The second electron miniband of a GaAs/AlGaAs superlattice with ten layers in 37.7 nm

At zero in-plane momentum, an electron's envelope u(z) has H = −(d/dz) p (d/dz) + V, with p = (38.1/m) meV nm² for a relative mass m. These model layers repeat without end:

layer | material | d (nm) | V (meV) | m
1 | Al0.3Ga0.7As | 2 | 250 | 0.092
2 | GaAs | 6 | 0 | 0.067
3 | Al0.2Ga0.8As | 1.2 | 165 | 0.084
4 | GaAs | 6 | 0 | 0.067
5 | Al0.2Ga0.8As | 2.5 | 165 | 0.084
6 | GaAs | 5 | 0 | 0.067
7 | Al0.3Ga0.7As | 2 | 250 | 0.092
8 | Al0.1Ga0.9As | 7 | 85 | 0.075
9 | Al0.2Ga0.8As | 1 | 165 | 0.084
10 | GaAs | 5 | 0 | 0.067

Enclose miniband 2 for all Bloch vectors, in meV.

All bounds are rounded outwards (lower ones down, upper ones up). Widths, gaps and percentages come from the printed bounds.

A free (Neumann) cut lets u jump, so it can only lower the levels. A hard (Dirichlet) one forces u = 0, and can only raise them. Neither leaves any dependence on the Bloch vector. Cutting all ten interfaces leaves boxes with levels V + p(jπ/d)², from j = 0 if free and j = 1 if hard. Here p ≈ 414.1, 568.7, 453.6, 568.7, 453.6, 568.7, 414.1, 508.0, 453.6, 568.7 and pπ²/d² ≈ 1022, 155.9, 3109, 155.9, 716.3, 224.5, 1022, 102.3, 4477, 224.5. Rounded outwards, the free levels start 0, 0, 0 and the hard ones 156, 156, 188.

Cutting through the middles of layers 1, 3, 5, 7 and 9 leaves five wells.

between layers | lowest free levels ≥ | lowest hard levels ≤
1 and 3 | 32.9, 176.0 | 91.1, 368.3
3 and 5 | 30.1, 159.3 | 87.1, 351.6
5 and 7 | 48.7 | 101.3
7 and 9 | 102.0 | 152.4
9 and 1 | 37.9 | 123.7

Sorted, these put miniband 2 in [32.9, 91.1] and miniband 3 above 37.9, which doesn't separate them.

Each level is certified by a count. A layer's solution with end values u and w gives ⟨H − E⟩ = a(u² + w²) − 2buw, where q = √(|E − V|/p), a = pq cot qd and b = pq/sin qd (hyperbolic if E < V). Adding these forms gives an exact Schur complement, a cyclic matrix in which neighbouring interfaces couple by −b (the last by +b if u is antiperiodic). So the levels below E number Σ ⌊qd/π⌋, over layers with E > V, plus that matrix's negative pivots (Wittrick–Williams).

By Floquet theory the bottom of miniband 2 is the second antiperiodic level. At E = 57.4, with p and q unrounded in the later columns:

layer | E − V | q | qd | a | b
1 | −192.6 | 0.6820 | 1.364 | 321.92 | 154.50
2 | 57.4 | 0.3177 | 1.906 | −62.99 | 191.33
3 | −107.6 | 0.4871 | 0.584 | 420.07 | 357.28
4 | 57.4 | 0.3177 | 1.906 | −62.99 | 191.33
5 | −107.6 | 0.4871 | 1.218 | 263.32 | 143.30
6 | 57.4 | 0.3177 | 1.589 | −3.21 | 180.70
7 | −192.6 | 0.6820 | 1.364 | 321.92 | 154.50
8 | −27.6 | 0.2331 | 1.632 | 127.83 | 48.17
9 | −107.6 | 0.4871 | 0.487 | 488.88 | 436.12
10 | 57.4 | 0.3177 | 1.589 | −3.21 | 180.70

From the interface before layer 1, the diagonal is 318.71, 258.93, 357.08, 357.08, 200.33, 260.11, 318.71, 449.75, 616.71, 485.67 and the corner entry 180.70. These rounded entries have pivots 319, 184, 158, −450, 282, 187, 144, 284, 609, 1.4, of the same signs as the exact ones, so the count is 0 + 1 = 1 and the bottom is above 57.4.

The top of miniband 2 is the second periodic level. At E = 58.7:

layer | E − V | q | qd | a | b
1 | −191.3 | 0.6797 | 1.359 | 321.22 | 154.79
2 | 58.7 | 0.3213 | 1.928 | −68.13 | 194.99
3 | −106.3 | 0.4841 | 0.581 | 419.57 | 357.52
4 | 58.7 | 0.3213 | 1.928 | −68.13 | 194.99
5 | −106.3 | 0.4841 | 1.210 | 262.41 | 143.69
6 | 58.7 | 0.3213 | 1.606 | −6.51 | 182.82
7 | −191.3 | 0.6797 | 1.359 | 321.22 | 154.79
8 | −26.3 | 0.2275 | 1.593 | 125.56 | 49.04
9 | −106.3 | 0.4841 | 0.484 | 488.46 | 436.33
10 | 58.7 | 0.3213 | 1.606 | −6.51 | 182.82

From the interface before layer 1, the diagonal is 314.71, 253.09, 351.44, 351.44, 194.28, 255.90, 314.71, 446.78, 614.02, 481.95 and the corner entry −182.82. These rounded entries have pivots 315, 177, 137, −584, 259, 176, 125, 255, 605, −1.3, of the same signs as the exact ones, so the count is 0 + 2 = 2 and the top is below 58.7.

Bisecting on the same count gives the levels for each choice of cut:

cut at | bottom ≥ | top ≤ | excess over the last row's width | time
every interface | 0 | 156 | 1.3×10⁴% | –
every barrier | 32.9 | 91.1 | 4791% | 0.6 s
middle of layer 1 only | 55.1 | 65.5 | 774% | 0.2 s on average
middle of layer 2 only | 50.1 | 63.3 | 1009% | –
middle of layer 3 only | 36.8 | 58.8 | 1749% | –
middle of layer 4 only | 45.0 | 66.5 | 1707% | –
middle of layer 5 only | 56.27 | 62.61 | 433% | –
middle of layer 6 only | 55.34 | 60.70 | 350% | –
middle of layer 7 only | 55.00 | 59.35 | 266% | –
middle of layer 8 only | 56.82 | 59.12 | 93% | –
middle of layer 9 only | 45.1 | 61.8 | 1303% | –
middle of layer 10 only | 56.06 | 62.80 | 466% | –
no cut | 57.46 | 58.65 | – | 0.1 s

With no cut, the bottom is also at most 57.47 and the top at least 58.64, so the width lies in [1.17, 1.19]. Miniband 1 ends in [35.57, 35.58], so the gap below lies in [21.88, 21.90]. Miniband 3 starts in [66.65, 66.66], so the gap above lies in [8.00, 8.02].